Ground state of 5 logarithmic charges on the interval (0, 1) beside 2 fixed charges

5 classical unit charges move on the interval (0, 1), with the pair energy −ln|x − x′|. Each also has the energy U(x) = −(3/2) ln|x| − 3 ln|x − 1|, from a charge 3/2 fixed at 0 and a charge 3 fixed at 1. Find the lowest energy E₀, and how close small clusters come to it from below.

Bounds are rounded outwards (lower ones down, upper ones up). Gaps come from the printed bounds.

With the order fixed, every term is convex, so the energy lies above its tangent plane and a stationary point is that sector's minimum. Following Stieltjes, let y = Π(x − x_i). The force on x_i from the other mobile charges is y″/(2y′), and must equal U′ = −(3/2)/x − 3/(x − 1). So (x² − x)y″ + (9x − 3)y′ vanishes at all 5 zeros of y, and is a multiple of y. The leading power fixes the factor as 65.

The operator acts as x ↦ 9x − 3, x² ↦ 20x² − 8x, x³ ↦ 33x³ − 15x², x⁴ ↦ 48x⁴ − 24x³, x⁵ ↦ 65x⁵ − 35x⁴. Matching powers from the top, each coefficient is the one before times −35/17, −3/4, −1/3, −1/7, −3/65, so y is proportional to the shifted Jacobi polynomial 884x⁵ − 1820x⁴ + 1365x³ − 455x² + 65x − 3, with zeros at 0.086, 0.221, 0.394, 0.585, 0.772.

The energy needs only symmetric functions. The discriminant Π(x_i − x_j)² is 2⁻⁸·3⁶·5⁵·13⁻⁴·17⁻⁸, while |y(0)| = 2⁻²·3·13⁻¹·17⁻¹ and |y(1)| = 3²·13⁻¹·17⁻¹. So
E₀ = 7 ln 2 − 10.5 ln 3 − 2.5 ln 5 + 6.5 ln 13 + 8.5 ln 17,
which lies between 30.047490 and 30.047491.

Cluster bounds, for comparison. Averaging over all subsets of m charges, E is 20/(m(m − 1)) times the mean energy of a subset in the weaker field tU, with t = (m − 1)/4. The same equation gives a subset's minimum. The last column is the gap per pair, relative to the unit coupling.
m | t | polynomial | best positions | minimum | factor | lower bound | gap
2 | 1/4 | 221x² − 182x + 21 | 0.139, 0.685 | 2.46562 | 10 | 24.656 | 54%
3 | 1/2 | 221x³ − 273x² + 91x − 7 | 0.11, 0.394, 0.732 | 8.30756 | 10/3 | 27.691 | 24%
4 | 3/4 | 34357x⁴ − 56588x³ + 30702x² − 6188x + 357 | 0.095, 0.28, 0.516, 0.757 | 17.48940 | 5/3 | 29.149 | 9.0%